Second-order bounds on the double occupancy of N2 in 1H-1,2,3-triazole

1H-1,2,3-Triazole, C₂H₃N₃, is the planar ring NH–N–N–CH–CH, numbered 1 to 5 in that order. The ring atoms lie on a circle in the yz plane, with z pointing from its centre to N1 and numbers increasing from +z towards +y, and outside bonds are radial. It has N1–N2 = 1.34, N2–N3 = 1.29, N3–C4 = 1.36, C4–C5 = 1.38, C5–N1 = 1.35, N–H = 1.01 and C–H = 1.09 Å. Ĥ is the Coulomb Hamiltonian of 6 π electrons (30 more are frozen) in 5 orbitals: π₁² π₂² π₃² of Hartree–Fock (RHF) in cc-pVDZ, and the 2 virtual π combinations closest to the STO-3G space. Its rounded integrals define a finite-basis problem, not the continuum one. Energies are in Eh, with totals counted from E(RHF) = −240.786 Eh. The Fock levels are π₁ −0.641 (38% on N1), π₂ −0.422 (41% on N3), π₃ −0.357 (36% on C4), π₄ 0.228 (37% on N2) and π₅ 0.318 (45% on C4). Percentages are uncertified weights of orbitals on atoms and, below, of vectors in excitations i → a of the RHF determinant (only the largest are listed).

ψ is the lowest of 50 ¹A′ states (in Cs), and A is the double occupancy of N2, n↑n↓ in its atomic π orbital. Operators are projected on these states. Atomic orbitals are the valence STO-3G functions, projected on the active orbitals and Löwdin-orthogonalized. Enclose ⟨A⟩ in ψ with a width quadratic in the error of the trial states φ: the normalized Møller–Plesset wavefunctions through a given order. A sharp floor under the second level may be used. Bounds are rounded outwards. Widths are taken from the printed bounds; other table entries, intermediate steps and diagnostics use unrounded values.

As exceptions, shares of the width and ratios quoted in the text come from the printed numbers. The bound s on the sine of φ's angle to ψ is rounded up.

On the ¹A′ states, verified factorizations give A₋ = 0 ≤ A ≤ A₊ = 1. The second ¹A′ level (35% π₃ → π₄), rounded down, is β = 0.249. A verified Cholesky factorization of Ĥ − β plus a rank-one term proves that only ψ lies below it (this step needs the whole matrix, and is not timed below). Let E and a be the means in φ, r = (Ĥ − E)φ, σ = ‖r‖ and f = (A − a)φ. By Temple and Eckart, the sine of φ's angle to ψ is at most s = σ/√(σ² + (β − E)²).

For x ⊥ φ, subtracting [Ĥ, |x⟩⟨φ| − |φ⟩⟨x|] from A leaves ⟨A⟩ unchanged since ψ is an eigenstate (the hypervirial theorem). In φ, the mean becomes a′ = a − 2⟨r, x⟩ and the spread ρ = ‖f − Kx‖, where K is Ĥ − E projected off φ. Splitting ψ along and across φ then puts ⟨A⟩ between a′ ∓ 2sρ + s²(A∓ − a′ ∓ 2σ‖x‖), and solving Kx ≈ f removes the term linear in s.

Order 4 has E = −0.0565 and σ = 0.009504, so s = 0.009504/√(0.009504² + 0.3055²) ≈ 0.0311. It has a = 0.27915, ‖f‖ = 0.4486 and ⟨r, f⟩ = 0.000773. On f, K has mean 0.56831 and root mean square 0.60197, so the best multiple is x = (0.56831/0.60197²) f = 1.57 f, with ρ = 0.4486×√(1 − (0.56831/0.60197)²) ≈ 0.148. With x minimizing ρ among m vectors f, Kf, …:
m | ms | ρ | ‖x‖ | a′ | 2sρ | lower | upper
0 | – | 0.449 | 0 | 0.27915 | 0.0279 | 0.250 | 0.308
1 | 0.1 | 0.148 | 0.704 | 0.27672 | 0.00920 | 0.267 | 0.287
2 | 0.4 | 0.0567 | 0.851 | 0.27662 | 0.00352 | 0.2728 | 0.2809
4 | 0.6 | 0.0149 | 0.902 | 0.27650 | 0.000927 | 0.2752 | 0.2782
8 | 0.9 | 0.000671 | 0.910 | 0.27643 | 4.18×10⁻⁵ | 0.2761 | 0.2772
16 | 1 | 4.89×10⁻⁷ | 0.911 | 0.27644 | 3.04×10⁻⁸ | 0.2761 | 0.2772

At m = 8 the bounds are 0.27643 − 4.18×10⁻⁵ − 0.000967×(0.276 + 0.017) and 0.27643 + 4.18×10⁻⁵ + 0.000967×(0.724 + 0.017). The two terms in ρ are then 7.6% of the width, against 96% at m = 0. The last x is 47% π₃ → π₄, 20% π₁ → π₄ and 6.8% π₁ π₃ → π₄², and its largest contributions to a′ − a are −0.00067 (π₃ → π₄), −0.00049 (π₂ π₃ → π₄²) and −0.00039 (π₁ π₃ → π₄²).

Diagonalization gives 0.2764147, from which these errors are counted. Each row uses the first m within 15% of its best width (before clipping to A's range), and the last column divides its width by 0.0720, the distance from RHF's 0.3484 to the uncertified true 0.2764 (A₋ or A₊ marks a bound no better than that):
φ | dimension | σ | s | error of a | of the last a′ | width at m = 0 | m used | lower | upper | relative width
RHF | 1 | 0.222 | 0.666 | 0.072 | −0.010 | 1.0 | 4 | A₋ | 0.85 | 12
order 1 | 28 | 0.0898 | 0.291 | 0.032 | −0.0010 | 0.63 | 8 | 0.23 | 0.36 | 1.8
order 2 | 50 | 0.0412 | 0.135 | 0.014 | −5.8×10⁻⁵ | 0.27 | 8 | 0.269 | 0.292 | 0.32
order 3 | 50 | 0.0196 | 0.0643 | 0.0064 | 3.7×10⁻⁵ | 0.13 | 8 | 0.2750 | 0.2797 | 0.065
order 4 | 50 | 0.00950 | 0.0311 | 0.0027 | 2.1×10⁻⁵ | 0.058 | 8 | 0.2761 | 0.2772 | 0.015
order 6 | 50 | 0.00225 | 0.00738 | 0.00043 | 2.0×10⁻⁶ | 0.014 | 16 | 0.276401 | 0.276457 | 0.00078
order 8 | 50 | 0.000519 | 0.00170 | 6.0×10⁻⁵ | 1.1×10⁻⁷ | 0.0031 | 16 | 0.2764140 | 0.2764170 | 4.2×10⁻⁵

From order 1 to order 8, s falls 170-fold, the plain width 200-fold and the corrected one 43000-fold. The RHF value, 0.34835775, is first excluded by order 2, and order 8 proves that correlation in this space lowers ⟨A⟩ by 0.0719407 to 0.0719438.